A local energy with a node for a three-term power-law potential in three dimensions

(a) A particle in three dimensions has H = −∇² + V with V = r⁴/4 − 9r − 10/r (ħ²/2m = 1). E₀ < E₁ < … are its levels among radial states. Bound the excited level E₁.
(b) As in (a), with V = r⁴/2 − 9r − 10/r.
(c) As in (a), with V = 2r⁴ − 9r − 10/r.

Bounds are rounded outwards (lower ones down, upper ones up). Gaps and percentages come from the rounded numbers as printed.

(a) Here ∇²ψ = ψ″ + 2ψ′/r, with weight r².

Let ξ = P exp(−∫W dr) have one node. States that vanish at ξ's node form a subspace of codimension one, on which Barta's argument works on each side, so E₁ ≥ inf U with U = Hξ/ξ = V + div W − W² + (2WP′ − ∇²P)/P and div W = W′ + 2W/r. W is chosen to cancel the pole, and primes mean d/dr.

Take P = r − 2/5 and W = r²/2 − 9r/5 + 157/50. Then
  2WP′ − ∇²P = r² − 18r/5 + 157/25 − 2/r = (r − 16/5 + 5/r)(r − 2/5)
  V + div W − W² = 9r³/5 − 319r²/50 + 538r/125 − 38149/2500 − 93/(25r)
  U = 9r³/5 − 319r²/50 + 663r/125 − 46149/2500 + 32/(25r)
  r(U + 92/5) = 9r⁴/5 − 319r³/50 + 663r²/125 − 149r/2500 + 32/25 = (r − 15/8)²(9r²/5 + 37r/100 + 2907/8000) + 91r/40000 + 257/102400 ≥ 0
so E₁ ≥ −92/5 = −18.4.

Upper bound. The eigenvalues of H on any two-dimensional subspace, its Ritz values, lie above E₀ and E₁ in turn. Take φ = e^(−2r) and the orthogonal χ = (r − 3/4)φ. Matrix elements are taken as (g, Hh) = ∫(g′h′ + Vgh). Averaging over the normalized φ², ⟨rⁿ⁺¹⟩/⟨rⁿ⟩ = (n + 3)/4, so ⟨1/r⟩ = 2, ⟨r⟩ = 3/4, ⟨r²⟩ = 3/4, ⟨r³⟩ = 15/16, ⟨r⁴⟩ = 45/32, ⟨r⁵⟩ = 315/128 and ⟨r⁶⟩ = 315/64. Then
  (φ, Hφ) = ⟨r⁴/4 − 9r + 4 − 10/r⟩ = 45/128 − 27/4 + 4 − 20 = −2867/128
  (φ, Hχ) = ⟨r⁵/4 − 3r⁴/16 − 9r² + 43r/4 − 15 + 15/(2r)⟩ = 315/512 − 135/512 − 27/4 + 129/16 − 15 + 15 = 213/128
  (χ, Hχ) = ⟨r⁶/4 − 3r⁵/8 + 9r⁴/64 − 9r³ + 35r²/2 − 401r/16 + 85/4 − 45/(8r)⟩ = 315/256 − 945/1024 + 405/2048 − 135/16 + 105/8 − 1203/64 + 85/4 − 45/4 = −7381/2048
  ‖χ‖² = ⟨r² − 3r/2 + 9/16⟩ = 3/4 − 9/8 + 9/16 = 3/16
The Ritz values solve (E + 2867/128)(E + 7381/384) = 15123/1024, so E₀ ≤ −7991/384 − √((305/192)² + 15123/1024) < −24.96 and E₁ ≤ −7991/384 + √((305/192)² + 15123/1024) < −16.65.

So −18.40 ≤ E₁ ≤ −16.65, a gap of 17% of the spacing E₁ − E₀ (10.6). Numerically (uncertified) E₁ ≈ −17.236. On the same scale the lower bound misses it by 11%, and the upper by 5.5%.

(b) Take P = r − 2/5 and W = 5/2. Then
  2WP′ − ∇²P = 5 − 2/r = (5/r)(r − 2/5)
  V + div W − W² = r⁴/2 − 9r − 25/4 − 5/r
  U = r⁴/2 − 9r − 25/4
  U + 35/2 = r⁴/2 − 9r + 45/4 = (r − 5/3)²(r²/2 + 5r/3 + 361/90) + (7/45)(r − 5/6)² ≥ 0
so E₁ ≥ −35/2 = −17.5.

Take P = r − 2/5 and W = 21/10 + 4/(25r). Then
  2WP′ − ∇²P = 21/5 − 42/(25r) = (21/(5r))(r − 2/5)
  V + div W − W² = r⁴/2 − 9r − 441/100 − 809/(125r) + 84/(625r²)
  U = r⁴/2 − 9r − 441/100 − 284/(125r) + 84/(625r²)
  r²(U + 271/16) = r⁶/2 − 9r³ + 5011r²/400 − 284r/125 + 84/625 = (r − 8/5)²[(r − 1/8)²(r²/2 + 29r/25 + 84/25) + 113r³/200 + 2439r²/3200] + 111r³/8000 + 73r²/5000 ≥ 0
so E₁ ≥ −271/16 > −16.94.

Upper bound. Take φ = e^(−5r/2) and the orthogonal χ = (r − 3/5)φ. Averaging over the normalized φ², ⟨rⁿ⁺¹⟩/⟨rⁿ⟩ = (n + 3)/5, so ⟨1/r⟩ = 5/2, ⟨r⟩ = 3/5, ⟨r²⟩ = 12/25, ⟨r³⟩ = 12/25, ⟨r⁴⟩ = 72/125, ⟨r⁵⟩ = 504/625 and ⟨r⁶⟩ = 4032/3125. Then
  (φ, Hφ) = ⟨r⁴/2 − 9r + 25/4 − 10/r⟩ = 36/125 − 27/5 + 25/4 − 25 = −11931/500
  (φ, Hχ) = ⟨r⁵/2 − 3r⁴/10 − 9r² + 233r/20 − 65/4 + 6/r⟩ = 252/625 − 108/625 − 108/25 + 699/100 − 65/4 + 15 = 2063/1250
  (χ, Hχ) = ⟨r⁶/2 − 3r⁵/5 + 9r⁴/50 − 9r³ + 341r²/20 − 1287r/50 + 73/4 − 18/(5r)⟩ = 2016/3125 − 1512/3125 + 324/3125 − 108/25 + 1023/125 − 3861/250 + 73/4 − 9 = −25813/12500
  ‖χ‖² = ⟨r² − 6r/5 + 9/25⟩ = 12/25 − 18/25 + 9/25 = 3/25
The Ritz values solve (E + 11931/500)(E + 25813/1500) = 4255969/187500, so E₀ ≤ −30803/1500 − √((499/150)² + 4255969/187500) < −26.34 and E₁ ≤ −30803/1500 + √((499/150)² + 4255969/187500) < −14.72.

So −16.94 ≤ E₁ ≤ −14.72, a gap of 18% of the spacing E₁ − E₀ (12.5). Numerically (uncertified) E₁ ≈ −15.280. On the same scale the lower bounds −17.50 and −16.94 miss it by 18% and 13%, and the upper by 4.5%.

(c) Take P = r − 2/5 and W = 5/2. Then
  2WP′ − ∇²P = 5 − 2/r = (5/r)(r − 2/5)
  V + div W − W² = 2r⁴ − 9r − 25/4 − 5/r
  U = 2r⁴ − 9r − 25/4
  U + 40/3 = 2r⁴ − 9r + 85/12 = (r − 1)²(2r² + 4r + 3) + 3(r − 7/6)² ≥ 0
so E₁ ≥ −40/3 > −13.4.

Upper bound. Take φ = e^(−3r) and the orthogonal χ = (r − 1/2)φ. Averaging over the normalized φ², ⟨rⁿ⁺¹⟩/⟨rⁿ⟩ = (n + 3)/6, so ⟨1/r⟩ = 3, ⟨r⟩ = 1/2, ⟨r²⟩ = 1/3, ⟨r³⟩ = 5/18, ⟨r⁴⟩ = 5/18, ⟨r⁵⟩ = 35/108 and ⟨r⁶⟩ = 35/81. Then
  (φ, Hφ) = ⟨2r⁴ − 9r + 9 − 10/r⟩ = 5/9 − 9/2 + 9 − 30 = −449/18
  (φ, Hχ) = ⟨2r⁵ − r⁴ − 9r² + 27r/2 − 35/2 + 5/r⟩ = 35/54 − 5/18 − 3 + 27/4 − 35/2 + 15 = 175/108
  (χ, Hχ) = ⟨2r⁶ − 2r⁵ + r⁴/2 − 9r³ + 18r² − 109r/4 + 65/4 − 5/(2r)⟩ = 70/81 − 35/54 + 5/36 − 5/2 + 6 − 109/8 + 65/4 − 15/2 = −661/648
  ‖χ‖² = ⟨r² − r + 1/4⟩ = 1/3 − 1/2 + 1/4 = 1/12
The Ritz values solve (E + 449/18)(E + 661/54) = 30625/972, so E₀ ≤ −502/27 − √((343/54)² + 30625/972) < −27.0 and E₁ ≤ −502/27 + √((343/54)² + 30625/972) < −10.1.

So −13.4 ≤ E₁ ≤ −10.1, a gap of 20% of the spacing E₁ − E₀ (16.4). Numerically (uncertified) E₁ ≈ −11.30. On the same scale the lower bound misses it by 13%, and the upper by 7.3%.